Bound states of a waveguide junction with three leads

· · · · A · · ·
← B · · C · · ↑
· D E F G H I J
· ↓ · K · · L ·

The lettered columns are 2, 2, 2, 2, 3, 2 and 1 wide, and the rows, from the top, 1, 1, 1 and 2 high. Each arrow continues its row or column to infinity. With hard walls, bound the eigenvalues λₙ of −∇² below the continuum.

Bounds are rounded outwards (lower ones down, upper ones up).

The leads are 1 and 2 wide, so the continuum's edge is π²/4 = 2.467401. Cutting off the leads and separating these pieces, with Neumann conditions on all sides that aren't entirely wall, can only lower any level that lies below the edge:

piece | size | hard on | levels/π²
AC | 2×2 | left, right, top | too high: (1/2)² + (1/4)² = 5/16
BD | 2×2 | top | 0 + (1/4)² = 1/16; too high: (1/2)² + (1/4)² = 5/16
EF | 4×1 | top | too high: 0 + (1/2)² = 1/4
G | 2×1 | bottom | too high: 0 + (1/2)² = 1/4
HI | 5×1 | top | too high: 0 + (1/2)² = 1/4
J | 1×1 | right, bottom | too high: (1/2)² + (1/2)² = 1/2
K, L | 2×2 | left, right, bottom | too high: (1/2)² + (1/4)² = 5/16

With one value below 1/4, at most one level lies there. Hard walls around IL give 13/36, too high to show binding.

Hersch's method gives each shared border its own number p, and adds p∫ψ² over that border to the energy on one side and −p∫ψ² on the other, which changes nothing in total. Each rectangle then separates into intervals with these Robin coefficients at their ends (∞ at walls, 0 at leads), and the lettered part's energy is at least the lowest rectangle's level. The table gives each interval's two coefficients and its ground state, with rounded constants and coordinates measured within the rectangle, and adds up the exact levels, each rounded down.

cell | x ends: ground state | y ends: ground state | level ≥
A | (∞, ∞): sin(πx/2) | (−1.09, ∞): sinh(0.524(1−y)) | 2.467 − 0.275 = 2.192
B | (0, ∞): cos(πx/4) | (−0.42, ∞): sin(1.25(1−y)) | 0.616 + 1.551 = 2.167
C | (∞, ∞): sin(πx/2) | (−0.68, 1.09): sinh(0.540(1−y) + 0.54) | 2.467 − 0.293 = 2.174
D | (∞, 2.77): sin(1.34x) | (0, 0.42): cos(0.606y) | 1.808 + 0.367 = 2.175
E | (−2.77, 1.22): cosh(2.77(2−x) + 0.47) | (∞, ∞): sin(πy) | −7.674 + 9.869 = 2.195
F | (−1.22, 1.22): exp(−1.22x) | (0.68, ∞): sin(1.91(1−y)) | −1.489 + 3.657 = 2.168
G | (−1.22, 2.77): sinh(1.21(2−x) + 0.47) | (∞, 0.68): sin(1.91y) | −1.471 + 3.657 = 2.186
H | (−2.77, 1.21): cosh(2.77(3−x) + 0.47) | (∞, ∞): sin(πy) | −7.673 + 9.869 = 2.196
I | (−1.21, 1.09): cosh(1.21(2−x) + 1.5) | (0.68, ∞): sin(1.91(1−y)) | −1.467 + 3.657 = 2.190
J | (−1.09, ∞): sinh(0.524(1−x)) | (∞, 0): sin(πy/2) | −0.275 + 2.467 = 2.192
K | (∞, ∞): sin(πx/2) | (∞, −0.68): sinh(0.539y) | 2.467 − 0.291 = 2.176
L | (∞, ∞): sin(πx/2) | (∞, −0.68): sinh(0.539y) | 2.467 − 0.291 = 2.176

The lowest is 2.167, which is below the edge and decides nothing.

Cut each lead off. A hard wall at the cut raises the levels. A Robin wall with the coefficient κ = √(t − ε), where t is that lead's threshold, can only lower any level that lies below the energy ε. With ε at the edge, finite elements (Lehmann–Goerisch from below, Ritz from above) bracket the count:

lead kept, in widths | Robin levels ≥ | hard levels ≤ | count | time
0 | 2.627 | 3.329 | 0 | 0.4 s
1/2 | 2.566 | 3.216 | 0 | 0.4 s
3/2 | 2.511 | 2.712 | 0 | 0.5 s

So no level lies below the edge.